Bound states of a network with twelve attractive vertices and one lead

The wires are AC, DF, DG, FG, GI, HJ, IK, JL of length 1; AB, CD, CE, EN, GH, KM, MN of length 2. A half-infinite lead starts at I. A continuous ψ has the energy ∫ψ′² + Σαψ(vertex)², with α = −2 at A, B, C, D, E, F, H, I, J, K, M and N; α = 0 at G and L. Count the levels λ = −κ² below the continuum, and bound them.

Bounds on λ and κ are rounded outwards (lower ones down, upper ones up), and for the supersolution κ coth κℓ is rounded down and κ/sinh κℓ up. Percentages and factors come from the printed bounds, and are rounded up.

For given vertex values, named after the vertices, the least energy is approached with ψ linear on the wires and nearly constant on the leads:

−A²/2 − 3B²/2 + D²/2 − E² + 7G²/2 − H²/2 − K²/2 + L² − M² − N² − AB − 2AC − CD − CE − 2DF − 2DG − EN − 2FG − GH − 2GI − 2HJ − 2IK − 2JL − KM − MN
= −(3/2)(B + A/3)² − (1/3)(A + 3C)² + (L − J)² − (J + H)² + (1/2)(H − G)² + 3(C − D/6 − E/6)² − (13/12)(E + D/13 + 6N/13)² − (1/2)(K + 2I + M)² + 2(I − G/2 + M/2)² − (M − G/2 + N/2)² − (27/52)(N − 2D/27 + 13G/27)² + (23/54)(D − 54F/23 − 55G/23)² − (54/23)(F + 13G/9)² + (16/3)G².

With eight negative squares, there are exactly eight negative levels.

Cutting every wire at its midpoint lowers all levels, and forcing ψ = 0 at a vertex's neighbours raises the lowest. Either way, each attractive vertex is left at the centre of a star, whose κ solves one equation.

vertex | cut star | pinned star
A, H, K | κ[tanh(κ/2) + tanh(κ)] = 2, κ ≤ 1.362 | κ[coth(κ) + coth(2κ)] = 2, κ ≥ 0.742
B | κ[tanh(κ)] = 2, κ ≤ 2.066 | κ[coth(2κ)] = 2, κ ≥ 1.99
C | κ[tanh(κ/2) + 2 tanh(κ)] = 2, κ ≤ 1.005 | unbound: Σ1/ℓ = 2 ≥ 2
D | κ[2 tanh(κ/2) + tanh(κ)] = 2, κ ≤ 1.107 | unbound: Σ1/ℓ = 5/2 ≥ 2
E, M, N | κ[2 tanh(κ)] = 2, κ ≤ 1.2 | κ[2 coth(2κ)] = 2, κ ≥ 0.957
F, J | κ[2 tanh(κ/2)] = 2, κ ≤ 1.544 | unbound: Σ1/ℓ = 2 ≥ 2
I | κ[1 + 2 tanh(κ/2)] = 2, κ ≤ 1.028 | unbound: Σ1/ℓ = 2 ≥ 2

So −4.27 ≤ λ₁ ≤ −3.96.

For given vertex values, the least energy plus κ²∫ψ² is a quadratic form. Its matrix Q has the diagonal α + κ×(leads) + Σκ coth κℓ and the off-diagonals −κ/sinh κℓ. At κ = 2.01, (κ coth κℓ, κ/sinh κℓ) is (2.083, 0.549) for ℓ = 1; (2.011, 0.073) for ℓ = 2. Rounded down and applied to (1, 20, 1, 1, 1, 1, 1, 1, 1, 1, 1, 1, 1, 1), Q gives

A: 2.094×1 − 0.073×20 − 0.549×1 = 0.085
B: 0.011×20 − 0.073×1 = 0.147
C: 4.105×1 − 0.549×1 − 0.073×(1 + 1) = 3.41
D: 4.177×1 − 0.073×1 − 0.549×(1 + 1) = 3.006
E: 2.022×1 − 0.073×(1 + 1) = 1.876
F: 2.166×1 − 0.549×(1 + 1) = 1.068
G: 8.260×1 − 0.549×(1 + 1 + 1) − 0.073×1 = 6.54
H: 2.094×1 − 0.073×1 − 0.549×1 = 1.472
I: 4.176×1 − 0.549×(1 + 1) = 3.078
J: 2.166×1 − 0.549×(1 + 1) = 1.068
K: 2.094×1 − 0.549×1 − 0.073×1 = 1.472
L: 2.083×1 − 0.549×1 = 1.534
M: 2.022×1 − 0.073×(1 + 1) = 1.876
N: 2.022×1 − 0.073×(1 + 1) = 1.876

Such a positive vector with no negative row (a supersolution) makes Q positive semidefinite, so λ₁ ≥ −4.0401. In general Q has one negative pivot for each level below −κ². Take the pivots from A to N.

At κ = 2.002 they are 2.08, 0.00077, 3.45, 4.15, 2.01, 2.08, 7.97, 2.08, 4.12, 2.01, 2.01, 1.93, 2.00, 2.00, and at 2.001 the negative one is B's −0.00024, so −4.0081 ≤ λ₁ ≤ −4.0040.
At κ = 1.324 they are 0.863, −0.704, 1.57, 2.37, 0.652, 0.808, 4.43, 0.855, 2.24, 0.379, 0.607, 0.0073, 0.611, 0.562, and at 1.323 the negative ones are B's −0.70 and L's −0.0081, so −1.7530 ≤ λ₂ ≤ −1.7503.
At κ = 1.179 they are 0.626, −0.881, 0.895, 1.99, 0.342, 0.528, 2.76, 0.607, 1.79, −0.210, 0.274, 4.40, 0.213, 0.0021, and at 1.178 the negative ones are B's −0.88, J's −0.22 and N's −0.0073, so −1.3901 ≤ λ₃ ≤ −1.3876.
At κ = 1.104 they are 0.508, −0.988, 0.467, 1.76, 0.123, 0.338, 0.315, 0.316, −1.59, 0.362, −1.12, 2.94, 0.253, 0.0018, and at 1.103 the negative ones are B's −0.99, I's −5.1, K's −22 and N's −0.017, so −1.2189 ≤ λ₄ ≤ −1.2166.
At κ = 1.093 they are 0.491, −1.01, 0.397, 1.70, 0.072, 0.260, −1.79, 0.525, 2.19, −0.573, 0.187, 2.51, −0.095, 0.024, and at 1.092 the negative ones are B's −1.0, G's −2.3, J's −0.59, M's −0.13 and N's −0.013, so −1.1947 ≤ λ₅ ≤ −1.1924.
At κ = 0.997 they are 0.346, −1.19, −0.326, 1.89, 0.275, 0.199, −3.65, 0.367, 1.81, −1.37, −0.052, 1.88, 1.51, 0.0074, and at 0.996 the negative ones are B's −1.2, C's −0.33, G's −3.8, J's −1.4, K's −0.056 and N's −0.0083, so −0.9941 ≤ λ₆ ≤ −0.9920.
At κ = 0.879 they are 0.178, −1.62, −1.78, 1.48, −0.081, −0.023, 90.0, 0.177, 1.36, −3.91, −0.394, 1.44, 0.114, 0.036, and at 0.878 the negative ones are B's −1.6, C's −1.8, E's −0.083, F's −0.025, J's −3.9, K's −0.40 and N's −0.019, so −0.7727 ≤ λ₇ ≤ −0.7708.
At κ = 0.569 they are −0.195, −0.454, 13.7, 0.899, −0.614, −0.789, 7.83, −0.216, 0.677, 4.30, −1.54, 0.900, −0.495, 0.00050, and at 0.568 the negative ones are A's −0.20, B's −0.46, E's −0.62, F's −0.79, H's −0.22, K's −1.5, M's −0.50 and N's −0.0016, so −0.3238 ≤ λ₈ ≤ −0.3226.

Against those upper bounds, κ² of the deepest cut stars overstates the binding energies by at most 6.7%, 37%, 72%, 53%, 56%, 88%, 87% and a factor of 4.5, and the supersolution, with κ set just above the numerical ground state's, overstates the first by at most 0.91%.

With R the inverse of the zero-energy form's matrix, changing one α by −1/Rᵥᵥ makes that form singular, and a level passes through zero.

vertex | α | Rᵥᵥ | the count becomes
A | −2 | −5/16 | 7 for α ≥ 6/5
B | −2 | −101/144 | 7 for α ≥ −58/101 ≈ −0.574
C | −2 | 43/144 | 9 for α < −230/43 ≈ −5.35
D | −2 | 3/16 | 9 for α < −22/3
E | −2 | −21/16 | 7 for α ≥ −26/21 ≈ −1.24
F | −2 | −5/144 | 7 for α ≥ 134/5
G | 0 | 3/16 | 9 for α < −16/3
H | −2 | 35/16 | 9 for α < −86/35 ≈ −2.46
I | −2 | 19/144 | 9 for α < −182/19 ≈ −9.58
J | −2 | 19/16 | 9 for α < −54/19 ≈ −2.84
K | −2 | 3/16 | 9 for α < −22/3
L | 0 | 35/16 | 9 for α < −16/35 ≈ −0.457
M | −2 | −197/144 | 7 for α ≥ −250/197 ≈ −1.27
N | −2 | −269/144 | 7 for α ≥ −394/269 ≈ −1.46